Boundary terms in a cluster bound for the extended Hubbard model of poly(vinylidene methine)

An infinite chain of C3H3 units is modelled by one π orbital on each of the sites A, B, C (carbon). Each cell's bonds, with the far end's cell offset in brackets, are of two types:
  α: A–B, with t = 2.6
  β: A–C, C–A(1), with t = 2.2
Coordination numbers are 3 for A, 1 for B, and 2 for C.

  H = Σ_bonds [−t T_ij + V q_i q_j] + Σ_sites (U/2) q_i²,

with T_ij = Σ_σ (c†_iσ c_jσ + h.c.) and q_i = n_i − 1. Here V = 5 and U = 11. Energies are in eV. There is n = 1 electron per site, and e is the ground-state energy per site.

Take the cluster A0 B0 C0 A1 B1 C1, with sites numbered 1 to 6 in that order. Sites are named by position, so B1 is site B of cell 1. Which equalities between the means of equivalent operators raise its lower bound on e most, starting from equal weights?

Bounds are rounded outwards (lower ones down, upper ones up). Gaps and percentages come from the printed numbers.

Averaging a ground state over the lattice's symmetries keeps its energy and gives equivalent terms equal means. So if a cluster operator h has the same total coefficient, for each type of term, as one cell of H, then 3e = ⟨h⟩, which is at least the lowest level λ of h over all sectors of particle number and Sᶻ. Particle–hole symmetry makes a chemical potential unnecessary. A cluster's means refer to the lowest state of h, or to a mixture if there are several. The cluster has the bonds α 12 45, β 13 34 46. Equal weights give
  h = −1.3(T_12 + T_45) − (22/15)(T_13 + T_34 + T_46) + 2.75(q_1² + q_2² + q_3² + q_4² + q_5² + q_6²) + 2.5(q_1 q_2 + q_4 q_5) + (10/3)(q_1 q_3 + q_3 q_4 + q_4 q_6),
and e ≥ −1.9323. The largest sector has 400 states. Some of the means that should agree are (uncertified)
  q_1² 0.376, q_4² 0.413;
  q_2² 0.166, q_5² 0.122;
  q_3² 0.349, q_6² 0.251;
  T_12 1.110, T_45 0.867;
  q_1 q_2 −0.139, q_4 q_5 −0.096;
  T_13 1.355, T_34 0.837, T_46 1.352;
  q_1 q_3 −0.241, q_3 q_4 −0.158, q_4 q_6 −0.216.

Upper bounds come from trial states. Uncorrelated sites, filled at random so as to minimize just the on-site terms, have energy 0. A Hartree–Fock state (local spins up to 0.38, a net spin of 0.17 per site) gives e ≤ −1.4176. Matrix-product states of bond dimension 16 and 40 give e ≤ −1.5743 and −1.5748, the last with Sᶻ = 1/2 per cell. A gap is the distance from a lower bound to −1.5748, relative to the energy 1.5748 gained over the uncorrelated sites.

If operators F and G are equivalent in the lattice, a multiple of F − G may be added to h, and the best one forces ⟨F⟩ = ⟨G⟩. We write S_i for the spin at i, X_ij = Σ_σ (c†_iσ c_jσ + h.c.)(n_i,−σ − ½), Y_ij = Σ_σ (c†_iσ c_jσ + h.c.)(n_i,−σ − n_j,−σ)², S_ij = ½ c†_i σ c_j + h.c. (σ being the Pauli matrices) and R_kij = c†_k↑ c†_k↓ (c_i↓ c_j↑ + c_j↓ c_i↑) + h.c. For the five types of operator whose means disagree most, among simple ones on up to three orbitals, imposing just the most violated relation gives
  Y_13 − Y_34, with mean 0.562: e ≥ −1.9134;
  T_13 − T_34, with mean 0.518: e ≥ −1.9152;
  q_3² T_46 − q_6² T_34, with mean 0.283: e ≥ −1.8553;
  Y_12 − Y_45, with mean 0.260: e ≥ −1.9271;
  q_4² T_13 − q_1² T_34, with mean 0.248: e ≥ −1.9112.
Each step below makes such trials and keeps the best, reoptimizing all coefficients. An arrow is a translation, and ~ another symmetry.
step | F | G | their sites | ⟨F⟩, ⟨G⟩ before | both after | lower bound | its rise as a share of the starting gap
1 | q_3² T_46 | q_6² T_34 | C0 A1 C1 ~ C1 C0 A1 | 0.426, 0.143 | 0.260 | −1.8553 | 22%
2 | q_4² T_12 | q_1² T_45 | A1 A0 B0 ~ A0 A1 B1 | 0.551, 0.288 | 0.407 | −1.8328 | 6.3%
3 | Y_13 | Y_34 | A0 C0 ~ C0 A1 | 1.089, 0.625 | 0.866 | −1.8056 | 7.6%
4 | q_3² T_45 | q_6² T_45 | C0 A1 B1 ~ C1 A1 B1 | 0.319, 0.103 | 0.201 | −1.7705 | 10%
5 | Y_12 | Y_45 | A0 B0 → A1 B1 | 1.168, 0.739 | 0.832 | −1.7390 | 8.8%
6 | q_4² | q_1² | A1 → A0 | 0.405, 0.282 | 0.384 | −1.7073 | 8.9%
7 | T_13 | T_46 | A0 C0 → A1 C1 | 1.110, 0.964 | 1.052 | −1.6923 | 4.2%
8 | X_65 | X_32 | C1 B1 → C0 B0 | 0.134, 0.100 | 0.118 | −1.6890 | 0.9%
9 | S_4·S_35 | S_4·S_56 | A1 C0 B1 ~ A1 B1 C1 | −0.120, −0.167 | −0.144 | −1.6852 | 1.1%
10 | X_56 | X_23 | B1 C1 → B0 C0 | 0.149, 0.108 | 0.136 | −1.6816 | 1.0%
11 | S_5·S_6 | S_2·S_3 | B1 C1 → B0 C0 | 0.139, 0.116 | 0.120 | −1.6781 | 1.0%
12 | R_123 | R_456 | A0 B0 C0 → A1 B1 C1 | 0.252, 0.230 | 0.237 | −1.6765 | 0.4%

At step 4 the largest mismatch, 0.309 between Y_12 and Y_45, would have gained 0.0188, against 0.0351 for the one kept. Steps 1, 2, 3, 4, 5, 8, 9, 10, 11 and 12 bring in operators that h did not contain. Rounded to three decimals, the final certificate adds to h
  0.616(q_3² T_46 − q_6² T_34) + 0.211(q_4² T_12 − q_1² T_45) + 0.699(Y_13 − Y_34) + 0.503(q_3² T_45 − q_6² T_45) + 0.928(Y_12 − Y_45) + 1.795(q_4² − q_1²) + 0.442(T_13 − T_46) + 0.422(X_65 − X_32) + 0.464(S_4·S_35 − S_4·S_56) + 0.662(X_56 − X_23) + 0.802(S_5·S_6 − S_2·S_3) + 0.42(R_123 − R_456).
With 0, 1, 2, … electrons the lowest levels are about 31.50, 16.54, 5.82, −0.48, −4.17, −4.97, −5.029, −4.97, −4.17, −0.48, 5.82, 16.54, 31.50. The proved minimum gives e ≥ −5.0295/3 = −1.6765.

Optimizing the weights of H's terms imposes 9 relations and gives −1.6989. Whole families, with P_ij = c†_i↑ c†_i↓ c_j↓ c_j↑ + h.c., add to that:
family | more relations | lower bound | share of that gap closed
+ q_k² S_i·S_j | 19 | −1.6798 | 15%
+ S_i·S_j | 6 | −1.6820 | 14%
+ X_ij | 7 | −1.6824 | 13%
+ q_i q_j | 3 | −1.6856 | 11%
+ P_ij | 6 | −1.6876 | 9.1%
+ S_k·S_ij | 7 | −1.6890 | 8.0%
+ Y_ij | 4 | −1.6895 | 7.6%
+ q_k T_ij | 7 | −1.6907 | 6.6%
+ q_k² T_ij | 12 | −1.6918 | 5.7%
+ q_i² q_j² | 6 | −1.6932 | 4.6%
+ R_kij | 7 | −1.6938 | 4.1%
+ T_ij | 1 | −1.6976 | 1.0%
+ the families on up to two orbitals together | 33 | −1.6711 | 22%
+ the families on up to three orbitals together | 85 | −1.6704 | 23%
The first eight families' largest mismatches at the optimized weights are q_1² S_2·S_4 −0.007 against q_4² S_1·S_5 −0.038; S_2·S_4 −0.044 against S_1·S_5 −0.122; X_65 0.159 against X_32 0.091; q_3 q_5 0.002 against q_5 q_6 −0.015; P_12 0.127 against P_45 0.113; S_1·S_35 0.109 against S_4·S_23 0.040; Y_24 −0.033 against Y_15 −0.105; q_3 T_56 0.042 against q_6 T_35 0.001.
The last row took 23 s from a warm start, and the twelve chosen relations reach 98% of its gain over their starting point.

The gap 0.0956 of the best bound splits among the terms of H by the difference of their uncertified means:
term | coefficient per site | mean in the bound | in the best trial state | part of the gap
q_i² on A | 11/6 | 0.38612 | 0.34507 | −0.0753
q_i² on B | 11/6 | 0.13937 | 0.19081 | 0.0943
q_i² on C | 11/6 | 0.29590 | 0.20451 | −0.1675
T_ij on α bonds | −13/15 | 0.99195 | 1.26337 | −0.2352
q_i q_j on α bonds | 5/3 | −0.11360 | −0.16429 | −0.0845
T_ij on β bonds | −22/15 | 1.05259 | 0.83145 | 0.3243
q_i q_j on β bonds | 10/3 | −0.17503 | −0.10322 | 0.2394
These approximate parts add up to 0.0955.

Result: −1.6704 ≤ e ≤ −1.5748 eV, a gap of 6.1%. The lower bound comes from adding the families on up to three orbitals together, by a separate certificate that is not shown. The best mean-field energy found, −1.4176, is too high by 0.1572 to 0.2528.